Free energy of the Ising model with couplings of both signs on the face-centred cubic lattice with two types of bond

The infinite face-centred cubic lattice has a site at each integer (x,y,z). Sites that differ by (1,0,0), (0,1,0) or (0,0,1) share a bond of type 1, and those that differ by (1,−1,0), (1,0,−1) or (0,1,−1) share a bond of type 2. Each site has a spin + or −, and δᵢⱼ is 1 for equal spins and 0 otherwise. The Boltzmann weight has a factor (11/10)^δᵢⱼ for each bond of type 1 and (5/6)^δᵢⱼ for each bond of type 2. Up to a shift of the energy's zero, that is H = −ΣJσᵢσⱼ with βJ₁ = 0.048 and βJ₂ = −0.091. Z sums these weights on a box of N sites with free boundaries. Bound p = lim (ln Z)/N, which is −βf per site.

Bounds are rounded outwards (lower ones down, upper ones up). Gaps and percentages come from the printed numbers, unless stated otherwise.

The best product state found is uniform. By Gibbs–Bogoliubov, p is at least any state's entropy plus its mean log weight, here ln 2 + (3/2) ln(11/10) + (3/2) ln(5/6), so p ≥ 0.5626.

Order the sites by z, then y, then x, and write the weight as a product of one factor W per site, which depends on that site and on a few earlier ones, its shield. Summing over the last site turns its W into a number R(shield), and so on backwards, so each site multiplies Z by between min R and max R. Moving a positive factor from some sites in one W to their translates in another leaves p unchanged, and can make R more even. Site 0 is the origin, and its shield is the first k of 1, 2, … = (−1,0,0), (1,−1,0), (0,−1,0), (0,1,−1), (1,0,−1), (0,0,−1), (1,1,−1), (−1,2,−1), (2,−1,0), (0,2,−1), (−1,1,−1), (2,0,−1), (−1,3,−1), (−2,2,−1). Shield states are listed up to reversing all spins.

With nothing moved, only the sites that interact with site 0 matter.
W = (11/10)^(δ₀₁ + δ₀₃ + δ₀₆) · (5/6)^(δ₀₂ + δ₀₄ + δ₀₅). The 32 sums run from R(++++−−) = 0.840 + 0.917 = 1.757 to R(+−+−−+) = 1.331 + 0.579 = 1.910.
Hence, rounding outwards, 1.756 ≤ e^p ≤ 1.910, and 0.563 ≤ p ≤ 0.648.

At k = 6, move factors from 2,3 to 0,1; 2,5 to 0,4; 3,6 to 0,4; 4,5 to 0,2 and 4,6 to 0,3.
W = (11/10)^(δ₀₁ + δ₀₃ + δ₀₆) · (5/6)^(δ₀₂ + δ₀₄ + δ₀₅) · (72/73)^(δ₀₁ − δ₂₃) · (52/51)^(δ₀₂ + δ₀₄ − δ₂₅ − δ₄₅) · (77/76)^(δ₀₄ − δ₃₆) · (64/65)^(δ₀₃ − δ₄₆). The 32 sums run from R(+++−++) = 0.898 + 0.845 = 1.743 to R(+−−+−+) = 1.038 + 0.774 = 1.812.
Hence, rounding outwards, 1.743 ≤ e^p ≤ 1.813, and 0.555 ≤ p ≤ 0.595.

Next, arbitrary moved factors are optimized for each side separately, the lower one by a local search. The upper bound is then the Markov entropy decomposition, which replaces the entropy per site by that of a site given its shield. Gaps are relative to Δ = p − 0.5626, the gain over uniformly random states, which is 0.0137 at the midpoint of the best bounds.
k | shield states | p ≥ | p ≤ | gap/Δ | time
6 | 32 | 0.565 | 0.592 | 197% | 0.06 s
7 | 64 | 0.565 | 0.586 | 153% | 0.07 s
8 | 128 | 0.565 | 0.586 | 153% | 0.09 s
9 | 256 | 0.565 | 0.586 | 153% | 0.1 s
10 | 512 | 0.568 | 0.584 | 117% | 0.2 s
11 | 1,024 | 0.5719 | 0.5805 | 63% | 0.5 s
12 | 2,048 | 0.5747 | 0.5778 | 23% | 0.5 s
13 | 4,096 | 0.5747 | 0.5777 | 22% | 1 s
14 | 8,192 | 0.5751 | 0.5775 | 18% | 2 s

Adding (2,0,−1) at k = 12 divides the gap by 2.8, while adding (2,−1,0) at k = 9 doesn't change it to the digits shown. The Bethe approximation, 0.5785, lies 7.3% of Δ above the best upper bound. At k = 10, the upper bound is 0.648 with nothing moved, no better with one-site factors and 0.584 with pairs, as with all factors. Leaving one site that doesn't interact with site 0 out of the k = 10 shield raises the unrounded upper bound by these shares of Δ: (1,1,−1) 14%, (−1,2,−1) 17%, (2,−1,0) 1.9%, (0,2,−1) 13%.

The local distribution that attains the k = 14 upper bound has, uncertified, ⟨δᵢⱼ⟩ = 0.521 on type 1 and ⟨δᵢⱼ⟩ = 0.459 on type 2, against 0.500 and 0.500 in the product state. With the weight (5/6)^(δᵢⱼ) changed to w^(δᵢⱼ), w = 25/33 gives p ≤ 0.4489 and w = 11/12 gives p ≤ 0.7117. As p is convex in ln w, with slope 3⟨δᵢⱼ⟩ on type 2, chords to p ≥ 0.5751 prove 0.441 ≤ ⟨δᵢⱼ⟩ ≤ 0.478, averaged over bonds of type 2.